Raising a lower bound with cutting planes, one fixed square at a time: 4 electrons in 4 orbitals of digermane with its Ge2–H6, Ge2–H7 and Ge2–H8 bonds stretched to 3.50 Å

Digermane (Ge₂H₆, SMILES [GeH3][GeH3], with its heavy atoms numbered from the left), with its Ge2–H6, Ge2–H7 and Ge2–H8 bonds stretched from 1.50 to 3.50 Å. We keep 4 electrons in 4 localized RHF/def2-SVP orbitals, and freeze the other 66. Filled in the mean field: 1 = σ(H6–Ge2–H7), 2 = σ(H7–Ge2–H8). Empty: 3 = s(H6) + s(H7) + s(H8), 4 = σ*(Ge2–H6).

Let a_p and b_p remove an up and a down electron from orbital p, and E_pq = a_p†a_q + b_p†b_q. Then H = Σ h_pq E_pq + ½ Σ (pq|rs) (E_pq E_rs − δ_qr E_ps) is defined by these rounded integrals, with h_pq = h_qp and (pq|rs) = (qp|rs) = (rs|pq). Any others are set to zero. That can drop small repulsion integrals, apart from their mean field, which we add to h. With that and the rounding, this H is only a model of the active space. Energies are in millihartree.
h11 = −834, h22 = −833, h33 = −824, h44 = −732, h12 = −4, h13 = −6, h14 = 14, h23 = 6, h24 = 6, h34 = 2
(11|11) = 271, (11|22) = 162, (11|33) = 235, (11|44) = 215, (22|22) = 271, (22|33) = 236, (22|44) = 181, (33|33) = 269, (33|44) = 194, (44|44) = 307
(12|12) = 47, (13|13) = 116, (14|14) = 55, (23|23) = 116, (24|24) = 17, (34|34) = 43
(11|12) = 2, (11|13) = 58, (11|14) = −42, (11|23) = 52, (11|34) = −41, (22|12) = 2, (22|13) = −52, (22|14) = 3, (22|23) = −58, (22|24) = −12, (22|34) = 38, (33|14) = −37, (33|23) = −2, (33|24) = −10, (44|12) = 9, (44|13) = 23, (44|14) = 41, (44|23) = 8, (44|24) = 11, (44|34) = −14
(12|13) = 51, (12|14) = −6, (12|23) = −51, (12|24) = −20, (12|34) = −21, (13|14) = −34, (13|24) = −18, (13|34) = −64, (14|23) = −17, (14|24) = 10, (14|34) = 21, (23|24) = 32, (23|34) = −17, (24|34) = 5

E₀ is the lowest energy of this finite-basis H for 4 electrons with total spin 0. ⟨H⟩ is linear in the moments γ_pq = ⟨E_pq⟩ and Γ(pq|rs) = ⟨E_pq E_rs⟩ − δ_qr γ_ps, the spin-free one- and two-electron reduced density matrices (RDMs). As H is real, we can take the state to be real, with γ_pq = γ_qp and Γ(pq|rs) = Γ(rs|pq) = Γ(qp|sr). Minimizing ⟨H⟩ over all values of the moments that meet a chosen set of necessary conditions is a semidefinite program, and gives a lower bound (the variational 2-RDM method, or bootstrap).

Our operators are the excitations E_pq, the triplet excitations M_pq = √6 b_p†a_q, the singlet pairs S_pq = b_q a_p + b_p a_q, the triplet pairs T_pq = √6 a_q a_p, the hole pairs S† and T†, and c_p = √2 a_p and c†. The square roots only clear fractions. Averaging a state over all directions of its spin leaves γ and Γ unchanged, so we always do so, for trial states too. Then γ and Γ determine the averages of our operators' products, through ⟨a_p†a_q⟩ = γ_pq/2, ⟨a_p†b_r†b_s a_q⟩ = [2Γ(pq|rs) + Γ(ps|rq)]/6 and ⟨a_p†a_r†a_s a_q⟩ = [Γ(pq|rs) − Γ(ps|rq)]/6, and the same with a and b exchanged.

The N-representability conditions that we impose are:
- Sum rules, two for the number of electrons and one for the total spin: Σ γ_pp = 4, Σ_r Γ(pq|rr) = 3γ_pq and Σ_r Γ(pr|rq) = 0.
- The square O†O has ⟨O†O⟩ ≥ 0 for every real combination O of the operators in a chosen basis, so that their moment matrix ⟨A†B⟩ is positive semidefinite. It has a block for each type of operator, and the constant 1 counts as type E. Complete blocks give the P (S, T), Q (S†, T†) and G (E, M) conditions.

For a cubic operator O, the three-body terms cancel in the anticommutator {O†, O} = O†O + OO†, which we take as its square. So ⟨{O†, O}⟩ ≥ 0 is one more condition on the same moments (Erdahl). Cubic operators in the basis get blocks of their own, with entries ⟨{A†, B}⟩. The blocks Ec and Ma hold the products E_pq c_r (spin 1/2) and M_pq a_r (spin 3/2), and if complete they give the T2 condition. Sc and Ta hold S_pq c_r (spin 1/2) and T_pq a_r (spin 3/2), and give T1. Not all are independent, as S_pq c_r + S_qr c_p + S_rp c_q = 0.

This H is small enough to diagonalize, so we do that first. To make a trial state, we take the main kets of the exact lowest state, and optimize and round their amplitudes. This trial state, which we don't normalize, gives an upper bound. In its kets, pq creates the singlet pair a_p†b_q† + a_q†b_p†, and pp creates a_p†b_p†.
ψ = 200|11 22⟩ − 128|11 33⟩ − 65|22 44⟩ − 64|11 34⟩ + 59|22 34⟩ + 59|33 44⟩ + 54|14 22⟩ − 51|14 33⟩ + 44|13 22⟩ − 36|12 34⟩ − 33|22 33⟩ − 27|13 44⟩ − 26|12 33⟩ + 17|12 44⟩ + 15|11 23⟩ + 15|11 24⟩ − 14|24 33⟩ − 8|23 44⟩ − 5|11 44⟩
Its energy is U ≈ −2406.203, and its correlation energy, counted from its first ket, is 168. The orbitals hold 1.47, 1.26, 0.78 and 0.49 electrons. By the gap we mean U minus the lower bound, and by a gain or loss a rise or fall of the lower bound. We also use E₀ to judge our progress and decide when to stop.

We start with every linear and quadratic operator in the basis. The bound is then −2410.83.

Instead of enlarging the basis, we now add cutting planes: single conditions ⟨{O†, O}⟩ ≥ 0, in which O has up to 6 terms with fixed coefficients. The most violated cut on a few operators is the lowest eigenvector of their moment matrix at the minimizer. We also try 1 − θ times that matrix plus θ times the trial state's, which favours an O that nearly annihilates ψ. The eigenvectors are scaled and rounded to integers.

If the square averages to −v at the minimizer and to s in ψ, then moving the minimizer a fraction v/(v + s) of the way to ψ satisfies the cut. So its gain has the ceiling gap × v/(v + s). At each step we search the cubic operators for small sets that give a violated cut, and shortlist up to ten by cheap estimates that use ψ. We make their cuts for θ = 0, 0.5, 0.8 and 0.95, and discard any that the minimizer satisfies. We try the rest by solving again, and keep the best. Those that we show or work through are picked afterwards: the winner, and a random sample that favours cuts from the same set. Choices are made before rounding, and ties or very near ties are broken arbitrarily. Gains, losses and computed bounds follow from the rounded gaps, so a very small gain or loss shows as zero. Moments, matrix entries, weights and other diagnostics are each rounded from unrounded values, so they can disagree in the last digits, or show as zero when small. Numbers are computed in floating point unless they are called proved. Proved bounds are rounded outwards, and the windows between them come from the printed numbers, as do percentages. By the minimizer we mean the optimal moments, taken near their analytic centre if they aren't unique.

The dual solution is a certificate: it writes ⟨H⟩ as the bound plus nonnegative terms, such as weighted squares. A term's slack is its value in ψ, so the slacks add up to the gap and show where the bound, or ψ, falls short. In a tight certificate, an operator's square can therefore have a large weight only if the operator nearly annihilates ψ. A certificate's split into squares isn't unique, so squares that we quote in different places can come from different splits.

Step 1. The gap is 4.63. We try 20 cuts, and show 6.
Terms with most slack, taking at most one from each block: the square of S33 + 0.8 S22 − 0.67 S13 + 0.67 S34 + … with weight 18 has 1.9; the square of S13† − 0.68 S22† + 0.34 S12† − 0.34 S33† + … with weight 40 has 1.3; the square of E14 − 0.88 E11 − 0.83 E33 + 2.06 + … with weight 17 has 0.6.
The minimizer has Γ(22|44) = 0.28 (0.47 in ψ). For A = S14c2, B = S44c2 and C = S34c2,
⟨{A†, A}⟩ = 4 − 2γ11 − 2γ22 − 2γ44 + Γ(11|22) + 2Γ(11|44) + 2Γ(14|41) + Γ(22|44) = 0.36
⟨{A†, B}⟩ = −4γ14 + 2Γ(14|22) + 4Γ(14|44) = −0.70, ⟨{B†, B}⟩ = 8 − 4γ22 − 8γ44 + 4Γ(22|44) + 4Γ(44|44) = 0.70
⟨{A†, C}⟩ = −2γ13 + Γ(13|22) + 2Γ(13|44) + 2Γ(14|43) = 0.16, ⟨{B†, C}⟩ = −4γ34 + 2Γ(22|34) + 4Γ(34|44) = −0.56, ⟨{C†, C}⟩ = 4 − 2γ22 − 2γ33 − 2γ44 + Γ(22|33) + Γ(22|44) + 2Γ(33|44) + 2Γ(34|43) = 0.78
In ψ, these entries are 0.495; −0.818, 1.66; 0.54, −1.045, 0.79.
θ | O | ⟨{O†, O}⟩ | in ψ | ceiling | gain
0 | 2A + 2B + C | −2.2 | 0.85 | 3.3 | 0.89
0.8 | 4A + 3B + C | −6.0 | 2.1 | 3.4 | 1.26
0.95 | 2A + B | −0.66 | 0.37 | 3.0 | 0.52
0 | 2 M11a3 + 2 M41a3 + M43a4 | −1.8 | 1.3 | 2.69 | 0.54
0.5 | 3 S14c2 + 2 S44c2 | −2.4 | 1.3 | 3.0 | 0.77
0.95 | 3 S33c1 + 2 S22c1 | −2.2 | 2.4 | 2.21 | 0.19
We keep the square of 4 S14c2 + 3 S44c2 + S34c2. To see why S14c2 and S44c2 go together, note that (S14c2)†|14 33⟩ = −(S44c2)†|11 33⟩. These kets have amplitudes −51 and −128 in ψ, so they cancel in the adjoint of S14c2 + 0.4 S44c2. Its square averages to 0.11 in ψ, against 0.49 for S14c2 alone.

Step 2. The gap is 3.37. We try 19 cuts, and show 4.
The minimizer has γ33 = 0.73 (0.78 in ψ) and Γ(33|44) = 0.61 (0.46 in ψ). For A = M33a4 and B = M41a4,
⟨{A†, A}⟩ = 3γ33 − 3Γ(33|33) − Γ(33|44) − 2Γ(34|43) = 0.0475
⟨{A†, B}⟩ = −2Γ(13|34) − Γ(14|33) = −0.311, ⟨{B†, B}⟩ = 3γ44 − Γ(11|44) − 2Γ(14|41) − 3Γ(44|44) = 0.68
In ψ, these entries are 0.1684; −0.294, 0.604.
θ | O | ⟨{O†, O}⟩ | in ψ | ceiling | gain
0 | 3A + B | −0.76 | 0.36 | 2.29 | 0.15
0.5 | 2A + B | −0.37 | 0.10 | 2.65 | 0.20
0 | 3 M11a4 − 3 M33a4 + 2 M31a3 − 2 M31a4 + M13a4 + M21a4 | −5.8 | 1.1 | 2.83 | 0.67
0.5 | 6 M33a4 + 3 M41a4 + M42a4 | −4.3 | 0.53 | 3.0 | 0.40
We keep the square of 3 M11a4 − 3 M33a4 + 2 M31a3 − 2 M31a4 + M13a4 + M21a4. Note that (M11a4)†|13 22⟩ = −(M13a4)†|11 22⟩. These kets have amplitudes 44 and 200 in ψ, so they cancel in the adjoint of M11a4 + 0.22 M13a4. Its square averages to 0.18 in ψ, against 0.35 for M11a4 alone.

Step 3. The gap is 2.697. We try 22 cuts, and show 7.
The minimizer has Γ(33|44) = 0.57 (0.46 in ψ) and Γ(22|33) = 0.41 (0.34 in ψ). For A = M32a4, B = M33a4, C = M21a3, D = M22a3 and F = M23a4,
⟨{A†, A}⟩ = 3γ33 − 2Γ(22|33) + Γ(22|44) − Γ(23|32) − Γ(24|42) − 2Γ(33|44) − Γ(34|43) = 1.016
⟨{A†, B}⟩ = −3Γ(23|33) + Γ(23|44) − Γ(24|43) = −0.18, ⟨{B†, B}⟩ = 3γ33 − 3Γ(33|33) − Γ(33|44) − 2Γ(34|43) = 0.08
⟨{A†, C}⟩ = 0, ⟨{B†, C}⟩ = Γ(12|34) + 2Γ(14|32) = −0.085, ⟨{C†, C}⟩ = 3γ22 − 2Γ(11|22) + Γ(11|33) − Γ(12|21) − Γ(13|31) − 2Γ(22|33) − Γ(23|32) = 1.36
⟨{A†, D}⟩ = −3Γ(23|43) = 0.15, ⟨{B†, D}⟩ = Γ(22|34) + 2Γ(23|42) = −0.02, ⟨{C†, D}⟩ = −3Γ(12|22) + Γ(12|33) − Γ(13|32) = 0.65, ⟨{D†, D}⟩ = 3γ22 − 3Γ(22|22) − Γ(22|33) − 2Γ(23|32) = 0.34
⟨{A†, F}⟩ = −3Γ(23|23) = 1.794, ⟨{B†, F}⟩ = 3γ23 − 3Γ(23|33) − 2Γ(23|44) − Γ(24|43) = 0.078, ⟨{C†, F}⟩ = Γ(12|24) + Γ(13|34) + 2Γ(14|22) − Γ(14|33) = 0.59, ⟨{D†, F}⟩ = 3Γ(22|24) + Γ(23|34) − Γ(24|33) = 0.23, ⟨{F†, F}⟩ = 3γ22 − 2Γ(22|33) − 2Γ(22|44) − Γ(23|32) − Γ(24|42) + Γ(33|44) − Γ(34|43) = 3.24
In ψ, these entries are 1.544; 0.048, 0.168; 0, 0.07, 1.92; 0.032, 0.02, 0.592, 0.227; 1.992, 0.198, 0.46, 0.236, 2.945.
θ | O | ⟨{O†, O}⟩ | in ψ | ceiling | gain
0 | 4A + 3B + 2C − 2D − 2F | −8.5 | 7.0 | 1.48 | 0.167
0.5 | 5A + 4B − 3D − 3F + 2C | −15 | 6.2 | 1.91 | 0.202
0.8 | 4A − 3F + 3B + C | −5.3 | 2.1 | 1.93 | 0.117
0.5 | 4 M11a3 + 4 M21a3 + 3 M41a3 − 2 M31a2 − M41a2 | −7.7 | 2.9 | 1.96 | 0.324
0.5 | 5 M11a3 + 3 M21a3 + 3 M41a3 − M31a2 | −5.3 | 1.9 | 1.99 | 0.366
0.8 | 13 S12c4 + 9 S22c4 + 4 S33c4 − 4 S44c2 − S44c3 | −37 | 6.5 | 2.29 | 0.205
0 | 3 S33c1 + 2 S13c2 + 2 S22c1 − 2 S23c1 − S22c4 | −5.8 | 3.0 | 1.78 | 0.156
We keep the square of 5 M11a3 + 3 M21a3 + 3 M41a3 − M31a2. Note that M21a3|11 33⟩ = −M31a2|11 22⟩. These kets have amplitudes −128 and 200 in ψ, so they cancel in M21a3 − 0.64 M31a2. Its square averages to 0.53 in ψ, against 1.9 for M21a3 alone.

Step 4. The gap is 2.331. We try 19 cuts, and show 5.
Terms with most slack: the square of S33 + 0.82 S22 + 0.61 S44 − 0.49 S23 + … with weight 12 has 0.7; the square of S14c2 + 0.75 S44c2 + 0.25 S34c2 with weight 2.9 has 0.37; the square of M11a4 − M33a4 + 0.67 M31a3 − 0.67 M31a4 + … with weight 2.4 has 0.30.
The minimizer has Γ(13|43) = 0.03 (−0.03 in ψ; coefficient −128 in ⟨H⟩) and Γ(13|13) = −0.24 (−0.14 in ψ; coefficient 116 in ⟨H⟩). For A = M31a4, B = M43a4 and C = M13a4,
⟨{A†, A}⟩ = 3γ33 − 2Γ(11|33) + Γ(11|44) − Γ(13|31) − Γ(14|41) − 2Γ(33|44) − Γ(34|43) = 0.25
⟨{A†, B}⟩ = −3Γ(13|43) = −0.08, ⟨{B†, B}⟩ = 3γ44 − Γ(33|44) − 2Γ(34|43) − 3Γ(44|44) = 0.32
⟨{A†, C}⟩ = −3Γ(13|13) = 0.72, ⟨{B†, C}⟩ = 3γ14 − Γ(13|34) − 2Γ(14|33) − 3Γ(14|44) = 0.68, ⟨{C†, C}⟩ = 3γ11 − 2Γ(11|33) − 2Γ(11|44) − Γ(13|31) − Γ(14|41) + Γ(33|44) − Γ(34|43) = 2.84
In ψ, these entries are 0.143; 0.08, 0.338; 0.417, 0.787, 2.52.
θ | O | ⟨{O†, O}⟩ | in ψ | ceiling | gain
0 | 2A + 2B − C | −1.1 | 0.27 | 1.87 | 0.215
0 | 2 M31a4 − M11a4 + M12a3 − M13a4 − M21a4 + M43a4 | −1.9 | 0.40 | 1.93 | 0.124
0.5 | 5 M31a4 + 3 M43a4 − 2 M13a4 − M21a4 | −5.8 | 0.66 | 2.09 | 0.176
0.8 | 2 M43a4 + M41a3 | −0.28 | 0.17 | 1.45 | 0.100
0 | 5 S33c2 − 3 S14c2 + 2 S11c2 + 2 S13c4 + S22c3 | −9.0 | 1.1 | 2.08 | 0.156
We keep the square of 2 M31a4 + 2 M43a4 − M13a4. Note that (M43a4)†|14 22⟩ = (M13a4)†|11 22⟩. These kets have amplitudes 54 and 200 in ψ, so they cancel in the adjoint of M43a4 − 0.27 M13a4. Its square averages to 0.10 in ψ, against 0.34 for M43a4 alone.

Step 5. The gap is 2.116. We try 22 cuts, and show 8.
Slack in each block or other part of the certificate, leaving out any that rounds to zero: E 0.31, M 0.01, S 0.51, S† 0.26, cuts 1.03.
The minimizer has Γ(33|33) = 0.551 (0.530 in ψ) and Γ(13|31) = −0.36 (−0.43 in ψ; coefficient 116 in ⟨H⟩). For A = M33a4, B = M31a3 and C = M41a3,
⟨{A†, A}⟩ = 3γ33 − 3Γ(33|33) − Γ(33|44) − 2Γ(34|43) = 0.124
⟨{A†, B}⟩ = 2Γ(13|34) + Γ(14|33) = 0.310, ⟨{B†, B}⟩ = 3γ33 − Γ(11|33) − 2Γ(13|31) − 3Γ(33|33) = 0.532
⟨{A†, C}⟩ = 3Γ(14|34) = −0.25, ⟨{B†, C}⟩ = 3γ34 − 2Γ(11|34) − Γ(13|41) − 3Γ(33|34) = −0.64, ⟨{C†, C}⟩ = 3γ44 + Γ(11|33) − 2Γ(11|44) − Γ(13|31) − Γ(14|41) − 2Γ(33|44) − Γ(34|43) = 0.98
In ψ, these entries are 0.1684; 0.2937, 0.59615; −0.3864, −0.7738, 1.246.
θ | O | ⟨{O†, O}⟩ | in ψ | ceiling | gain
0 | 4A − 3B − C | −1.5 | 0.71 | 1.44 | 0.082
0.5 | 5A − 4B − C | −2.4 | 0.92 | 1.53 | 0.086
0.8 | 7A − 5B − C | −4.2 | 1.5 | 1.56 | 0.084
0.95 | 2A − B | −0.21 | 0.095 | 1.46 | 0.051
0 | 3 M33a4 + 3 M41a4 − 3 M43a4 − 2 M11a4 − 2 M41a3 + M32a4 | −4.9 | 0.33 | 1.98 | 0.129
0.8 | 11 M33a4 − 8 M43a4 − 5 M31a3 − 4 M41a3 + M32a4 | −22 | 2.2 | 1.92 | 0.141
0 | M31a3 − M33a4 + M41a3 + M43a4 | −0.38 | 0.16 | 1.49 | 0.170
0.5 | 5 S13c2 − 4 S33c2 − 4 S34c2 + 2 S33c1 − 2 S44c2 − S11c2 | −10 | 1.0 | 1.92 | 0.350
We keep the square of 5 S13c2 − 4 S33c2 − 4 S34c2 + 2 S33c1 − 2 S44c2 − S11c2. Note that (S34c2)†|11 34⟩ = −(S44c2)†|11 33⟩. These kets have amplitudes −64 and −128 in ψ, so they cancel in the adjoint of S34c2 + 0.5 S44c2. Its square averages to 0.16 in ψ, against 0.79 for S34c2 alone.

Step 6. The gap is 1.766. We try 15 cuts, and show 8.
The minimizer has Γ(13|13) = −0.23 (−0.14 in ψ; coefficient 116 in ⟨H⟩) and Γ(33|44) = 0.54 (0.46 in ψ). For A = M11a4, B = M31a4, C = M12a3, D = M13a4, F = M21a4 and G = M43a4,
⟨{A†, A}⟩ = 3γ11 − 3Γ(11|11) − Γ(11|44) − 2Γ(14|41) = 0.3067
⟨{A†, B}⟩ = 3γ13 − 3Γ(11|13) − 2Γ(13|44) − Γ(14|43) = −0.0863, ⟨{B†, B}⟩ = 3γ33 − 2Γ(11|33) + Γ(11|44) − Γ(13|31) − Γ(14|41) − 2Γ(33|44) − Γ(34|43) = 0.300
⟨{A†, C}⟩ = Γ(12|43) − Γ(13|42) = 0.2435, ⟨{B†, C}⟩ = 0, ⟨{C†, C}⟩ = 3γ11 − 2Γ(11|22) − 2Γ(11|33) − Γ(12|21) − Γ(13|31) + Γ(22|33) − Γ(23|32) = 0.615
⟨{A†, D}⟩ = −3Γ(11|13) + Γ(13|44) − Γ(14|43) = −0.5447, ⟨{B†, D}⟩ = −3Γ(13|13) = 0.683, ⟨{C†, D}⟩ = 2Γ(11|24) + Γ(12|41) + Γ(23|34) − Γ(24|33) = 0.286, ⟨{D†, D}⟩ = 3γ11 − 2Γ(11|33) − 2Γ(11|44) − Γ(13|31) − Γ(14|41) + Γ(33|44) − Γ(34|43) = 2.96
⟨{A†, F}⟩ = 3γ12 − 3Γ(11|12) − 2Γ(12|44) − Γ(14|42) = −0.1843, ⟨{B†, F}⟩ = 3γ23 − 2Γ(11|23) − Γ(12|31) − 2Γ(23|44) − Γ(24|43) = 0.2348, ⟨{C†, F}⟩ = 0, ⟨{D†, F}⟩ = −3Γ(12|13) = 0.105, ⟨{F†, F}⟩ = 3γ22 − 2Γ(11|22) + Γ(11|44) − Γ(12|21) − Γ(14|41) − 2Γ(22|44) − Γ(24|42) = 0.582
⟨{A†, G}⟩ = −Γ(11|34) − 2Γ(13|41) = −0.100, ⟨{B†, G}⟩ = −3Γ(13|43) = 0.027, ⟨{C†, G}⟩ = Γ(12|44) + 2Γ(14|42) = 0.103, ⟨{D†, G}⟩ = 3γ14 − Γ(13|34) − 2Γ(14|33) − 3Γ(14|44) = 0.78, ⟨{F†, G}⟩ = −Γ(12|43) − 2Γ(13|42) = −0.022, ⟨{G†, G}⟩ = 3γ44 − Γ(33|44) − 2Γ(34|43) − 3Γ(44|44) = 0.37
In ψ, these entries are 0.355; −0.150, 0.1425; 0.171, 0, 0.52; −0.682, 0.417, 0.106, 2.52; −0.199, 0.193, 0, 0.07, 0.647; −0.214, 0.080, 0.087, 0.79, −0.06, 0.34.
θ | O | ⟨{O†, O}⟩ | in ψ | ceiling | gain
0 | 2A − 2B − C + D + F − G | −1.1 | 0.39 | 1.30 | 0.142
0.5 | 6B − 5A − 3D − 3F + 2C + 2G | −7.5 | 1.3 | 1.51 | 0.147
0.8 | 7B − 5A − 3D − 3F + 2C + 2G | −8.1 | 1.3 | 1.52 | 0.144
0.95 | 14B − 10A − 7F − 5D + 4C | −19 | 3.2 | 1.51 | 0.053
0 | 4 M11a4 − 4 M33a4 − 3 M11a3 − 3 M12a3 + 3 M13a4 − 3 M31a4 | −5.9 | 4.2 | 1.03 | 0.121
0.8 | 6 M21a2 + 5 M11a3 + 3 M41a3 + 2 M12a3 + 2 M21a3 | −3.4 | 1.5 | 1.23 | 0.049
0 | 2 M11a3 + 2 M21a2 + M12a3 + M21a3 + M41a3 + M42a3 | −0.90 | 0.26 | 1.37 | 0.206
0.8 | 4 S13c2 − 3 S33c2 − 2 S11c2 + 2 S14c2 + S11c4 | −2.8 | 1.6 | 1.12 | 0.148
We keep the square of 2 M11a3 + 2 M21a2 + M12a3 + M21a3 + M41a3 + M42a3.

Step 7. The gap is 1.560. We try 24 cuts, and show 8.
Terms with most slack: the square of M11a4 − M33a4 + 0.67 M31a3 − 0.67 M31a4 + … with weight 2.1 has 0.25; the square of S14c2 + 0.75 S44c2 + 0.25 S34c2 with weight 1.8 has 0.24; the square of E13 − 0.77 E34 + 0.7 E31 − 0.54 E14 + … with weight 37 has 0.22.
The minimizer has Γ(11|33) = 0.85 (1.01 in ψ) and Γ(12|21) = −0.87 (−0.79 in ψ; coefficient 47 in ⟨H⟩). For A = S12c3, B = S23c1, C = S11c3, D = S22c3 and F = S24c3,
⟨{A†, A}⟩ = 4 − 2γ11 − 2γ22 − 2γ33 + 2Γ(11|22) + Γ(11|33) + 2Γ(12|21) + Γ(22|33) = 0.251
⟨{A†, B}⟩ = −2 + γ11 + γ22 + γ33 − Γ(11|22) − Γ(12|21) + Γ(13|31) − Γ(22|33) − Γ(23|32) = −0.068, ⟨{B†, B}⟩ = 4 − 2γ11 − 2γ22 − 2γ33 + Γ(11|22) + Γ(11|33) + 2Γ(22|33) + 2Γ(23|32) = 0.091
⟨{A†, C}⟩ = −4γ12 + 4Γ(11|12) + 2Γ(12|33) = 0.563, ⟨{B†, C}⟩ = 2γ12 − 2Γ(11|12) − 2Γ(12|33) − 2Γ(13|32) = −0.31, ⟨{C†, C}⟩ = 8 − 8γ11 − 4γ33 + 4Γ(11|11) + 4Γ(11|33) = 1.755
⟨{A†, D}⟩ = −4γ12 + 4Γ(12|22) + 2Γ(12|33) = −0.276, ⟨{B†, D}⟩ = 2γ12 − 2Γ(12|22) + 2Γ(13|32) = 0.167, ⟨{C†, D}⟩ = 4Γ(12|12) = −0.157, ⟨{D†, D}⟩ = 8 − 8γ22 − 4γ33 + 4Γ(22|22) + 4Γ(22|33) = 0.792
⟨{A†, F}⟩ = −2γ14 + 2Γ(12|24) + 2Γ(14|22) + Γ(14|33) = 0.154, ⟨{B†, F}⟩ = γ14 − Γ(12|24) + Γ(13|34) − Γ(14|22) = 0.035, ⟨{C†, F}⟩ = 4Γ(12|14) = 0.08, ⟨{D†, F}⟩ = −4γ24 + 4Γ(22|24) + 2Γ(24|33) = 0.186, ⟨{F†, F}⟩ = 4 − 2γ22 − 2γ33 − 2γ44 + Γ(22|33) + 2Γ(22|44) + 2Γ(24|42) + Γ(33|44) = 0.36
In ψ, these entries are 0.3265; −0.0955, 0.14; 0.64, −0.37, 2.164; −0.2982, 0.199, −0.228, 0.863; 0.082, 0.106, 0.104, 0.192, 0.23.
θ | O | ⟨{O†, O}⟩ | in ψ | ceiling | gain
0 | 5A − 3B − 2C + 2D − 2F | −4.0 | 0.48 | 1.39 | 0.041
0.5 | 9A − 5B + 4D − 4F − 3C | −13 | 0.6 | 1.49 | 0.044
0.8 | 6A − 4B + 3D − 2C − 2F | −5.9 | 0.12 | 1.53 | 0.040
0.95 | 16A − 13B + 8D − 6C − 4F | −43 | 0.6 | 1.54 | 0.037
0.95 | 15 M11a4 − 13 M31a4 + 7 M21a4 + 6 M13a4 + 4 M12a4 | −31 | 1.7 | 1.48 | 0.124
0.95 | 22 M11a4 − 13 M31a4 + 9 M21a4 + 6 M12a4 + 6 M13a4 + 5 M43a4 | −31 | 0.8 | 1.52 | 0.054
0.5 | 6 S13c2 + 6 S14c2 − 4 S33c2 − 3 S11c2 + 2 S44c2 + S11c3 | −10 | 0.8 | 1.44 | 0.267
0.8 | 6 S23c1 + 6 S33c2 − 5 S13c2 + 3 S11c2 − S14c2 | −5.3 | 1.4 | 1.23 | 0.045
We keep the square of 6 S13c2 + 6 S14c2 − 4 S33c2 − 3 S11c2 + 2 S44c2 + S11c3.

Step 8. The gap is 1.293. We try 18 cuts, and show 8.
The minimizer has Γ(12|33) = 0.09 (0.18 in ψ; coefficient 0 in ⟨H⟩) and Γ(12|21) = −0.86 (−0.79 in ψ; coefficient 47 in ⟨H⟩). For A = S12c3, B = S22c3, C = S11c4 and D = S34c2,
⟨{A†, A}⟩ = 4 − 2γ11 − 2γ22 − 2γ33 + 2Γ(11|22) + Γ(11|33) + 2Γ(12|21) + Γ(22|33) = 0.3204
⟨{A†, B}⟩ = −4γ12 + 4Γ(12|22) + 2Γ(12|33) = −0.3604, ⟨{B†, B}⟩ = 8 − 8γ22 − 4γ33 + 4Γ(22|22) + 4Γ(22|33) = 0.646
⟨{A†, C}⟩ = 2Γ(12|43) = 0.2605, ⟨{B†, C}⟩ = 0, ⟨{C†, C}⟩ = 8 − 8γ11 − 4γ44 + 4Γ(11|11) + 4Γ(11|44) = 0.59
⟨{A†, D}⟩ = γ14 − Γ(12|24) − Γ(13|34) − Γ(14|22) − Γ(14|33) = −0.178, ⟨{B†, D}⟩ = 2γ24 − 2Γ(22|24) − 2Γ(23|34) − 2Γ(24|33) = −0.151, ⟨{C†, D}⟩ = −2Γ(12|13) = 0.005, ⟨{D†, D}⟩ = 4 − 2γ22 − 2γ33 − 2γ44 + Γ(22|33) + Γ(22|44) + 2Γ(33|44) + 2Γ(34|43) = 0.647
In ψ, these entries are 0.326; −0.298, 0.863; 0.267, 0, 0.69; −0.188, −0.16, 0.047, 0.79.
θ | O | ⟨{O†, O}⟩ | in ψ | ceiling | gain
0 | 5A + 3B − 2C + 2D | −2.7 | 1.5 | 0.83 | 0.059
0.5 | 8A + 4B − 3C + 3D | −5.9 | 2.4 | 0.92 | 0.059
0.8 | 9A − 4C + 4B + 3D | −6.5 | 2.6 | 0.92 | 0.050
0.5 | 5 M31a4 − 4 M11a4 − 4 M21a4 + 3 M12a3 + 3 M22a4 − 2 M13a4 | −6.4 | 1.1 | 1.10 | 0.078
0 | 3 M11a4 − 3 M31a4 + 2 M21a4 − M12a3 + M13a4 | −1.6 | 0.55 | 0.96 | 0.073
0 | 4 M42a4 − 3 M12a4 − 3 M21a4 + 3 M31a4 − 3 M32a4 − 2 M11a4 | −3.3 | 3.6 | 0.62 | 0.067
0.5 | 4 S12c3 + 3 S33c2 + 2 S22c3 + S11c2 − S11c3 | −2.4 | 0.15 | 1.22 | 0.106
0.95 | 13 S12c3 + 13 S33c2 + 8 S22c3 − 6 S11c4 + 4 S11c2 | −36 | 5.9 | 1.11 | 0.076
We keep the square of 4 S12c3 + 3 S33c2 + 2 S22c3 + S11c2 − S11c3.

Step 9. The gap is 1.187. We try 20 cuts, and show 6.
Slack by part: E 0.49, M 0.01, S 0.09, S† 0.10, cuts 0.50.
The minimizer has Γ(11|33) = 0.92 (1.01 in ψ) and Γ(22|44) = 0.40 (0.47 in ψ). For A = S13c2, B = S34c2, C = S22c4, D = S14c3 and F = S33c4,
⟨{A†, A}⟩ = 4 − 2γ11 − 2γ22 − 2γ33 + Γ(11|22) + 2Γ(11|33) + 2Γ(13|31) + Γ(22|33) = 0.287
⟨{A†, B}⟩ = −2γ14 + 2Γ(13|34) + Γ(14|22) + 2Γ(14|33) = 0.408, ⟨{B†, B}⟩ = 4 − 2γ22 − 2γ33 − 2γ44 + Γ(22|33) + Γ(22|44) + 2Γ(33|44) + 2Γ(34|43) = 0.647
⟨{A†, C}⟩ = −2Γ(12|34) − 2Γ(14|32) = −0.212, ⟨{B†, C}⟩ = 2γ23 − 2Γ(22|23) − 2Γ(23|44) − 2Γ(24|43) = −0.319, ⟨{C†, C}⟩ = 8 − 8γ22 − 4γ44 + 4Γ(22|22) + 4Γ(22|44) = 2.196
⟨{A†, D}⟩ = γ24 − Γ(11|24) − Γ(12|41) + Γ(23|34) = 0.070, ⟨{B†, D}⟩ = γ12 − Γ(12|44) + Γ(13|32) − Γ(14|42) = −0.02, ⟨{C†, D}⟩ = −2Γ(12|32) = −0.473, ⟨{D†, D}⟩ = 4 − 2γ11 − 2γ33 − 2γ44 + Γ(11|33) + 2Γ(11|44) + 2Γ(14|41) + Γ(33|44) = 0.67
⟨{A†, F}⟩ = 2Γ(13|24) = 0.436, ⟨{B†, F}⟩ = 2γ23 − 2Γ(23|33) + 2Γ(24|43) = 0.309, ⟨{C†, F}⟩ = 4Γ(23|23) = −2.682, ⟨{D†, F}⟩ = 2γ13 − 2Γ(13|33) − 2Γ(13|44) − 2Γ(14|43) = 0.153, ⟨{F†, F}⟩ = 8 − 8γ33 − 4γ44 + 4Γ(33|33) + 4Γ(33|44) = 4.115
In ψ, these entries are 0.2756; 0.3876, 0.7864; −0.2107, −0.3122, 2.562; 0.0332, −0.0413, −0.5264, 0.663; 0.3222, 0.2835, −2.656, 0.11, 3.756.
θ | O | ⟨{O†, O}⟩ | in ψ | ceiling | gain
0 | 6A − 4B − 3C − 2D − 2F | −4.2 | 2.8 | 0.71 | 0.071
0.5 | 8A − 5B − 4C − 3D − 3F | −7.7 | 3.9 | 0.79 | 0.077
0.8 | 10A − 6B − 4D − 4C − 3F | −10 | 4.9 | 0.80 | 0.082
0.95 | 11A − 6B − 4D − 4C − 3F | −10 | 5.5 | 0.77 | 0.074
0.5 | 9 M11a4 + 7 M31a3 − 6 M12a3 − 5 M11a2 − 3 M21a3 + 3 M21a4 | −13 | 2.8 | 0.98 | 0.098
0 | 7 M11a4 + 5 M31a3 − 3 M12a3 + 3 M21a4 | −3.6 | 2.7 | 0.68 | 0.039
We keep the square of 9 M11a4 + 7 M31a3 − 6 M12a3 − 5 M11a2 − 3 M21a3 + 3 M21a4.

Step 10. The gap is 1.089. We try 14 cuts, and show 5.
Terms with most slack: the square of E13 − 0.77 E34 − 0.72 E14 + 0.71 E31 + … with weight 42 has 0.21; the square of S13c2 − 0.8 S33c2 − 0.8 S34c2 + 0.4 S33c1 + … with weight 4.2 has 0.17; the square of M11a3 + M21a2 + 0.5 M12a3 + 0.5 M21a3 + … with weight 1.5 has 0.10.
The minimizer has Γ(33|44) = 0.56 (0.46 in ψ) and Γ(24|42) = −0.14 (−0.23 in ψ; coefficient 17 in ⟨H⟩). For A = M32a4, B = M23a4, C = M21a3 and D = M31a2,
⟨{A†, A}⟩ = 3γ33 − 2Γ(22|33) + Γ(22|44) − Γ(23|32) − Γ(24|42) − 2Γ(33|44) − Γ(34|43) = 1.267
⟨{A†, B}⟩ = −3Γ(23|23) = 2.029, ⟨{B†, B}⟩ = 3γ22 − 2Γ(22|33) − 2Γ(22|44) − Γ(23|32) − Γ(24|42) + Γ(33|44) − Γ(34|43) = 3.25
⟨{A†, C}⟩ = 0, ⟨{B†, C}⟩ = Γ(12|24) + Γ(13|34) + 2Γ(14|22) − Γ(14|33) = 0.495, ⟨{C†, C}⟩ = 3γ22 − 2Γ(11|22) + Γ(11|33) − Γ(12|21) − Γ(13|31) − 2Γ(22|33) − Γ(23|32) = 1.52
⟨{A†, D}⟩ = Γ(12|24) + Γ(13|34) − Γ(14|22) + 2Γ(14|33) = −0.24, ⟨{B†, D}⟩ = 0, ⟨{C†, D}⟩ = −3Γ(23|23) = 2.03, ⟨{D†, D}⟩ = 3γ33 + Γ(11|22) − 2Γ(11|33) − Γ(12|21) − Γ(13|31) − 2Γ(22|33) − Γ(23|32) = 3.20
In ψ, these entries are 1.544; 1.992, 2.945; 0, 0.461, 1.92; −0.18, 0, 1.99, 2.82.
θ | O | ⟨{O†, O}⟩ | in ψ | ceiling | gain
0 | 7A − 5B + 4C − 2D | −7.1 | 6.6 | 0.56 | 0.019
0.5 | 4A − 3B + 2C − D | −2.0 | 1.8 | 0.57 | 0.020
0.5 | 6 M32a4 − 4 M23a4 + 3 M21a3 − 2 M11a4 − 2 M31a2 | −6.4 | 3.1 | 0.73 | 0.035
0 | 6 S33c1 + 4 S22c1 + 2 S11c4 + 2 S13c2 − S22c4 | −7.0 | 4.0 | 0.69 | 0.029
0.8 | 11 S33c1 + 8 S22c1 + 6 S13c2 − 6 S22c4 − 4 S33c4 | −32 | 14 | 0.76 | 0.038
We keep the square of 11 S33c1 + 8 S22c1 + 6 S13c2 − 6 S22c4 − 4 S33c4.

Step 11. The gap is 1.051. We try 22 cuts, and show 6.
The minimizer has Γ(11|33) = 0.96 (1.01 in ψ). For A = S13c2, B = S33c1, C = S34c2, D = S22c1, F = S22c4 and G = S33c4,
⟨{A†, A}⟩ = 4 − 2γ11 − 2γ22 − 2γ33 + Γ(11|22) + 2Γ(11|33) + 2Γ(13|31) + Γ(22|33) = 0.276
⟨{A†, B}⟩ = 2γ23 + 2Γ(12|31) − 2Γ(23|33) = −0.136, ⟨{B†, B}⟩ = 8 − 4γ11 − 8γ33 + 4Γ(11|33) + 4Γ(33|33) = 1.942
⟨{A†, C}⟩ = −2γ14 + 2Γ(13|34) + Γ(14|22) + 2Γ(14|33) = 0.389, ⟨{B†, C}⟩ = 2Γ(12|34) = 0.358, ⟨{C†, C}⟩ = 4 − 2γ22 − 2γ33 − 2γ44 + Γ(22|33) + Γ(22|44) + 2Γ(33|44) + 2Γ(34|43) = 0.686
⟨{A†, D}⟩ = 2γ23 − 2Γ(11|23) − 2Γ(12|31) − 2Γ(22|23) = 0.028, ⟨{B†, D}⟩ = 4Γ(23|23) = −2.700, ⟨{C†, D}⟩ = −2Γ(13|24) − 2Γ(14|23) = −0.672, ⟨{D†, D}⟩ = 8 − 4γ11 − 8γ22 + 4Γ(11|22) + 4Γ(22|22) = 4.11
⟨{A†, F}⟩ = −2Γ(12|34) − 2Γ(14|32) = −0.300, ⟨{B†, F}⟩ = 0, ⟨{C†, F}⟩ = 2γ23 − 2Γ(22|23) − 2Γ(23|44) − 2Γ(24|43) = −0.395, ⟨{D†, F}⟩ = −4γ14 + 4Γ(14|22) = 0.518, ⟨{F†, F}⟩ = 8 − 8γ22 − 4γ44 + 4Γ(22|22) + 4Γ(22|44) = 2.31
⟨{A†, G}⟩ = 2Γ(13|24) = 0.478, ⟨{B†, G}⟩ = −4γ14 + 4Γ(14|33) = −0.178, ⟨{C†, G}⟩ = 2γ23 − 2Γ(23|33) + 2Γ(24|43) = 0.419, ⟨{D†, G}⟩ = 0, ⟨{F†, G}⟩ = 4Γ(23|23) = −2.70, ⟨{G†, G}⟩ = 8 − 8γ33 − 4γ44 + 4Γ(33|33) + 4Γ(33|44) = 4.02
In ψ, these entries are 0.276; −0.173, 2.059; 0.388, 0.283, 0.786; 0.073, −2.656, −0.624, 3.93; −0.211, 0, −0.312, 0.615, 2.56; 0.322, −0.240, 0.283, 0, −2.656, 3.76.
θ | O | ⟨{O†, O}⟩ | in ψ | ceiling | gain
0 | 7A + 5B − 4C + 3D − 3F − 2G | −4.1 | 3.0 | 0.61 | 0.042
0.5 | 13A + 7B − 7C + 4D − 4F − 3G | −11 | 5.6 | 0.70 | 0.051
0.8 | 17A − 9C + 8B + 4D − 4F − 3G | −16 | 8.0 | 0.70 | 0.045
0.95 | 19A − 10C + 8B + 4D − 4F − 3G | −18 | 8.9 | 0.70 | 0.038
0.5 | 5 M33a4 − 4 M31a3 + 3 M32a4 − 2 M23a4 + 2 M43a4 + M21a3 | −2.0 | 0.51 | 0.84 | 0.029
0.8 | 8 S14c2 + 8 S33c1 + 5 S22c3 − 5 S24c1 + 4 S22c1 + 4 S44c2 | −13 | 5.5 | 0.74 | 0.023
We keep the square of 13 S13c2 + 7 S33c1 − 7 S34c2 + 4 S22c1 − 4 S22c4 − 3 S33c4.

Steps 12 to 14, showing only what we keep:
step | gap | θ | O | ⟨{O†, O}⟩ | in ψ | ceiling | gain
12 | 1.000 | 0 | 7 S14c2 + 4 S44c2 + 3 S22c3 + 2 S33c1 − S34c1 | −4.5 | 3.2 | 0.58 | 0.068
13 | 0.932 | 0.5 | 7 M33a4 − 5 M31a3 + 3 M31a4 − 2 M32a3 − 2 M41a3 − M13a4 | −3.2 | 0.30 | 0.85 | 0.099
14 | 0.833 | 0.5 | 8 S13c2 − 6 S34c2 − 5 S14c2 − 4 S44c2 − 3 S22c3 + 2 S12c4 | −3.5 | 1.0 | 0.65 | 0.051

With 14 cuts, the bound is −2406.985 and the gap is 0.782. We stop here to keep the program small. These are the cuts' weights in the final certificate, and what each is now worth:
step | gain when added | weight now | loss if removed now
1 | 1.26 | 0 | 0.000
2 | 0.67 | 0 | 0.000
3 | 0.366 | 0 | 0.000
4 | 0.215 | 0 | 0.000
5 | 0.350 | 0.11 | 0.438
6 | 0.206 | 0.32 | 0.190
7 | 0.267 | 0.070 | 0.644
8 | 0.106 | 0.061 | 0.060
9 | 0.098 | 0.0061 | 0.012
10 | 0.038 | 0.0017 | 0.009
11 | 0.051 | 0.010 | 0.042
12 | 0.068 | 0.025 | 0.050
13 | 0.099 | 0.041 | 0.064
14 | 0.051 | 0.028 | 0.051
Putting the cuts' terms into the basis instead (31 more operators), so that the solver can choose the coefficients, leaves a gap of 0.078.

Completing every cubic block would leave a gap of 0.016.

The sum-of-squares certificate for the conditions that we chose, rounded to rational numbers and verified in exact arithmetic, proves E₀ ≥ −2406.986.

With the trial state, we have proved −2406.986 ≤ E₀ ≤ −2406.202, a window of 0.784, or 0.47% of ψ's correlation energy. Our earlier diagonalization gave E₀ ≈ −2406.219, so the lower bound is off by 0.767 and the upper by 0.017.